Lehmann's bounds on four ³B₁ levels of He₂H₂⁴⁺ (butterfly, R = 1.5 bohr)

Two electrons move in the continuum around fixed nuclei: two equilateral triangles of side R share the edge He(1)–He(2) and have their tips at H(1) and H(2), with a dihedral angle of 120°, where R = 1.5. In atomic units Ĥ = h₁ + h₂ + 1/r₁₂, with h = −∇²/2 − 2/r_He(1) − 2/r_He(2) − 1/r_H(1) − 1/r_H(2). Energies omit the nuclear repulsion, 4·2/1.5 + 4/1.5 + 1/2.25 ≈ 8.444. The point group is C2v, with He(1) at (0.75, 0, −0.22), He(2) at (−0.75, 0, −0.22), H(1) at (0, 1.13, 0.43) and H(2) at (0, −1.13, 0.43). In the sector ³B₁ (transforming like x), the levels are E₀ ≤ E₁ ≤ …, with each multiplet counted once. Enclose the lowest few together.

Energy bounds are rounded outwards (lower ones and ρ down, upper ones up), and certified gaps are rounded up. Heights above E₀ and their percentages come from the printed bounds.

The states of h below −0.86 are counted by the eigenvalues above 1 of its Birman–Schwinger kernel. Expanding that in 2024 Sturmians, with a bound on the rest, shows that eigenvalue number 30 is at most 0.953, so there are only 29: 12×a₁ + 7×b₁ + 7×b₂ + 3×a₂. Gaussian orbitals |i⟩ approximate those, and 3×a₁ + b₂ + a₂ + 2×b₁ more allow for correlation. Bounds on their residuals prove h ≥ Σ eᵢ|i⟩⟨i| − 0.86(1 − P), where P projects on all 36. These are the main ones used below, with their radius about the centre of charge, their mean inverse distance from each kind of centre (which shows where they sit) and their e:

orbital | √⟨r²⟩ | ⟨1/r_He(1)⟩ | ⟨1/r_H(1)⟩ | e
1a₁ | 0.951 | 1.36 | 0.75 | −5.092
1b₁ | 1.13 | 1.47 | 0.65 | −4.084
2a₁ | 1.47 | 0.77 | 0.82 | −2.942
3a₁ | 1.9 | 0.68 | 0.63 | −2.315
4a₁ | 2.0 | 0.69 | 0.55 | −2.131
2b₁ | 2.2 | 0.61 | 0.51 | −1.890
3b₁ | 2.5 | 0.57 | 0.41 | −1.738
4b₁ | 3.1 | 0.40 | 0.39 | −1.167

Without repulsion a configuration has its bare energy, the sum of its e. A state with an electron outside P is only known to lie above −5.092 − 0.86 = −5.952, a ceiling on every bound from these orbitals. Bazley's projection restores part of the repulsion: by Cauchy–Schwarz, 1/r₁₂ is at least the operator that is (Q r₁₂ Q)⁻¹ on a set Q of configurations and 0 elsewhere, so that replacement lowers every level.

Alone in Q, a configuration is lifted by 1/⟨r₁₂⟩, which is less than its true ⟨1/r₁₂⟩, while the others stay at their bare energies. The lowest few are:

sector | configuration | bare | ⟨r₁₂⟩ | bare + 1/⟨r₁₂⟩ | ⟨1/r₁₂⟩
³B₁ | 1a₁ 1b₁ | −5.092 − 4.084 = −9.176 | 1.656 | −8.57 | 0.679
³B₁ | 1b₁ 2a₁ | −4.084 − 2.942 = −7.026 | 1.788 | −6.47 | 0.642
³B₁ | 1a₁ 2b₁ | −5.092 − 1.890 = −6.982 | 2.254 | −6.54 | 0.526
³B₁ | 1a₁ 3b₁ | −5.092 − 1.738 = −6.830 | 2.457 | −6.42 | 0.485
³B₁ | 1b₁ 3a₁ | −4.084 − 2.315 = −6.399 | 2.052 | −5.91 | 0.564
³B₁ | 1a₁ 4b₁ | −5.092 − 1.167 = −6.259 | 3.016 | −5.93 | 0.388
³B₁ | 1b₁ 4a₁ | −4.084 − 2.131 = −6.215 | 2.220 | −5.76 | 0.574

That projection supplies a ρ ≤ Eₙ. Take the lowest n Ritz functions ψ of K correlated Gaussians, with upper bounds λ and residuals r = (Ĥ − λ)ψ. If their matrix of (Ĥ − x)(Ĥ − ρ) has k negative eigenvalues, then at least k levels lie between x and ρ, so Eₙ₋ₖ > x. That is Lehmann's bound. Even with half its kinetic energy, h is certified to stay above −7.3. So with T the electrons' kinetic energy and any s > 0, Ĥ + c ≥ (T + s)/2 for c = 14.6 + s/2. Dividing the product by Ĥ + c gives a weighted bound, in which (ρ + c)μ takes the place of ‖r‖² when x is near λ, for a certified μ ≥ 2⟨r|(T + s)⁻¹|r⟩. For comparison, "one by one" estimates the gap from applying that to single functions from the top down, each taking as its ρ the better of the result for the level above and Bazley's bound on it.

³B₁ has 15·9 (a₁⊗b₁) + 8·4 (b₂⊗a₂) = 167 configurations. With Q made from the lowest orbitals:

orbitals | size of Q | E₀ ≥ | E₁ ≥ | E₂ ≥ | E₃ ≥ | E₄ ≥
2 | 1 | −8.573 | −7.026 | −6.982 | −6.830 | −6.399
4 | 2 | −8.573 | −6.982 | −6.830 | −6.467 | −6.399
6 | 4 | −8.555 | −6.982 | −6.830 | −6.467 | −6.259
9 | 10 | −8.552 | −6.830 | −6.541 | −6.450 | −6.259
13 | 21 | −8.548 | −6.542 | −6.449 | −6.395 | −6.259
29 | 105 | −8.542 | −6.530 | −6.441 | −6.381 | ceiling
32 | 122 | −8.531 | −6.527 | −6.440 | −6.380 | ceiling
36 | 167 | −8.523 | −6.517 | −6.428 | −6.367 | ceiling

Take n = 4, ρ = −5.952, s = 5 and c = 17.1. In brackets is each Ritz value's gap to its weighted lower bound, with both rounded outwards:

K | λ₀ | λ₁ | λ₂ | λ₃ | seconds
8 | −8.411 (no bound) | −6.353 (no bound) | −6.218 (no bound) | −5.926 (no bound) | 0.3
16 | −8.477 (0.840) | −6.445 (2.330) | −6.340 (2.114) | −6.260 (1.700) | 0.8
32 | −8.503 (0.075) | −6.489 (0.866) | −6.393 (0.688) | −6.332 (0.678) | 2.2
64 | −8.509 (0.016) | −6.502 (0.124) | −6.407 (0.178) | −6.348 (0.184) | 8.8
128 | −8.5108 (0.0029) | −6.504 (0.026) | −6.410 (0.033) | −6.351 (0.043) | 31
256 | −8.51106 (0.00047) | −6.5054 (0.0048) | −6.4109 (0.0055) | −6.3524 (0.0078) | 100

At K = 256, the certified gaps compare with the estimates from the matrix's diagonal alone:

level | ‖r‖²/(ρ − λ) | unweighted gap | μ(ρ + c)/(ρ − λ) | weighted gap | one by one
E₀ | 0.326/2.55906 ≈ 0.13 | 0.13 | 0.000106·11.148/2.55906 ≈ 0.00046 | 0.00047 | 0.00056
E₁ | 0.385/0.5534 ≈ 0.70 | 0.90 | 0.000230·11.148/0.5534 ≈ 0.0046 | 0.0048 | 0.032
E₂ | 0.422/0.4589 ≈ 0.92 | 0.89 | 0.000222·11.148/0.4589 ≈ 0.0054 | 0.0055 | 0.047
E₃ | 0.392/0.4004 ≈ 0.98 | 0.82 | 0.000279·11.148/0.4004 ≈ 0.0078 | 0.0078 | 0.0078

level | leading configurations (uncertified) | best enclosure | height above E₀
E₀ | 1a₁ 1b₁ over 99% | [−8.51153, −8.51106] | —
E₁ | 1a₁ 2b₁ 83%, 1b₁ 2a₁ 9% | [−6.5102, −6.5054] | [2.00086, 2.00613] (±0.13%)
E₂ | 1b₁ 2a₁ 65%, 1a₁ 3b₁ 30% | [−6.4164, −6.4109] | [2.09466, 2.10063] (±0.14%)
E₃ | 1a₁ 3b₁ 61%, 1b₁ 2a₁ 23% | [−6.3602, −6.3524] | [2.15086, 2.15913] (±0.19%)